Quantum bond vibrations in an acyclic C₁₃H₁₅⁺ skeleton

In a Su–Schrieffer–Heeger model without Coulomb terms, 12 π electrons in all, each of spin ½, move on 13 carbon atoms, bonded along 1–2–3–4–5–6–7–8–9, 3–13, 4–11–12, 7–10. The one-electron matrix h has −t on each of the 12 bonds, and each t is the coordinate of its own untruncated oscillator, with the potential (t − 1)²/κ and the quantum ω. In units of an unstrained bond's hopping, κ = 0.6 and ω = 0.05. Enclose the ground energy E, counted from the free oscillators' zero-point energy.

Bounds are rounded outwards (lower ones down, upper ones up), and both terms of a bond's energy are rounded so as to lower it. The tables' gaps come from the printed numbers.

At t = 1, det(x + h) = x(x − 1)(x + 1)(x¹⁰ − 11x⁸ + 41x⁶ − 60x⁴ + 31x² − 5). The occupied Hückel levels are −2.176, −1.884, −1.381, −1.000, −0.700, −0.564, which give −15.410. A Lewis structure that doubles 1–2, 3–13, 5–6, 7–10, 8–9, 11–12, at t = 1.6, gives E ≤ −6·2.6 = −15.6.

At any geometry the electrons' energy is at least −tr|X| − μ, with X = h − μ, and tr|X| ≤ tr(A + XA⁻¹X)/2 for every matrix A > 0. That is quadratic in the t's, so H lies above a set of softened harmonic oscillators. For μ = 0 and a diagonal A, each atom adds −A/2. A bond gains −ct², with c the mean of 1/A on its two atoms, and its ground energy is −c/(1 − κc) + (ω/2)(√(1 − κc) − 1).
A = 2, as in McClelland's bound, gives E ≥ −13·1 − 12(0.7143 + 0.0041) = −21.6208. Better, take A = 1.5 on the five atoms with one bond, 2 on the five atoms with two bonds and 2.4 on the three atoms with three bonds:
three bonds of type 1–2: c = 7/12, 1 − κc = 13/20, energy −0.8975 − 0.0049
two bonds of type 1–3: c = 13/24, 1 − κc = 27/40, energy −0.8025 − 0.0045
one bond of type 2–2: c = 1/2, 1 − κc = 7/10, energy −0.7143 − 0.0041
five bonds of type 2–3: c = 11/24, 1 − κc = 29/40, energy −0.6322 − 0.0038
one bond of type 3–3: c = 5/12, 1 − κc = 3/4, energy −0.5556 − 0.0034
So E ≥ −(5·1.5 + 5·2 + 3·2.4)/2 − 3·0.9024 − 2·0.807 − 1·0.7184 − 5·0.636 − 1·0.559 = −21.1286.

From above, relaxing the bonds to t = 1 + κp, with p the bond order, moves the levels to −2.90, −2.54, −1.97, −1.51, −1.15, −0.94, at an elastic cost of 3.319. From the unrounded levels, that determinant gives E ≤ −18.685, and mixing in states with one phonon and one electron–hole pair gives E ≤ −18.702 (30 ms). The unrounded levels' HOMO–LUMO gap goes from 0.564 to 0.936. The tables give upper minus lower bound relative to the upper bound's gain over Hückel, here 3.292. The choice A = |X|, with μ at the Fermi level, makes the inequality exact at one geometry. At the relaxed one its diagonal is 1.47, 1.88, 2.16, 2.00, 1.81, 1.71, 2.18, 1.87, 1.47, 1.29, 1.90, 1.41, 1.31. The first two rows are worked above, and each later bound is a separate certificate with a full matrix A.
A | E ≥ | gap
a number | −21.6208 | 89%
by number of bonds | −21.1286 | 74%
|X| with every t ≈ 1.38 | −19.275 | 17%
|X| at the relaxed geometry | −18.772 | 2.1%
optimized (30 ms) | −18.771 | 2.1%

At the relaxed geometry the comparison potential touches the true one and is convex, so for classical nuclei that geometry is the global minimum (to 10⁻⁶ in energy). The optimized A leaves frequencies of 0.57, 0.60, 0.61, 0.64, 0.69, 0.70, 0.76, 0.78, 0.80, 0.83, 0.85, 0.85 times ω. Against the determinant it loses 0.086, 1.2% of that in the potential's minimum and 98.8% in zero-point energy, while the phonon admixture gains 0.017. Uncertified:
bonds | Hückel p | relaxed t | mean t in the lower bound
1–2, 8–9 | 0.91 | 1.56 | 1.56
2–3 | 0.41 | 1.20 | 1.20
3–4 | 0.44 | 1.26 | 1.25
3–13 | 0.77 | 1.49 | 1.49
4–5 | 0.57 | 1.34 | 1.34
4–11 | 0.49 | 1.27 | 1.27
5–6 | 0.71 | 1.44 | 1.43
6–7 | 0.48 | 1.27 | 1.27
7–8 | 0.40 | 1.20 | 1.20
7–10 | 0.76 | 1.49 | 1.48
11–12 | 0.85 | 1.52 | 1.52

one change | range of relaxed t | E ≥, relaxed A | E ≥, optimized A | E ≤ | gap
ω = 0.03 | as above | −18.738 | −18.737 | −18.696 | 1.2%
ω = 0.3 | as above | −19.201 | −19.168 | −18.774 | 12%
ω = 0.5 | as above | −19.544 | −19.465 | −18.821 | 19%
ω = 1 | as above | −20.401 | −20.153 | −18.914 | 35%
κ = 0.1 | 1.04 to 1.09 | −15.967 | −15.967 | −15.953 | 2.6%
κ = 0.2 | 1.08 to 1.18 | −16.525 | −16.525 | −16.498 | 2.5%
κ = 0.3 | 1.11 to 1.28 | −17.085 | −17.084 | −17.046 | 2.3%
κ = 1.2 | 1.34 to 2.15 | unstable | −22.185 | −22.064 | 1.8%
κ = 1.5 | 1.40 to 2.45 | unstable | −23.918 | −23.764 | 1.8%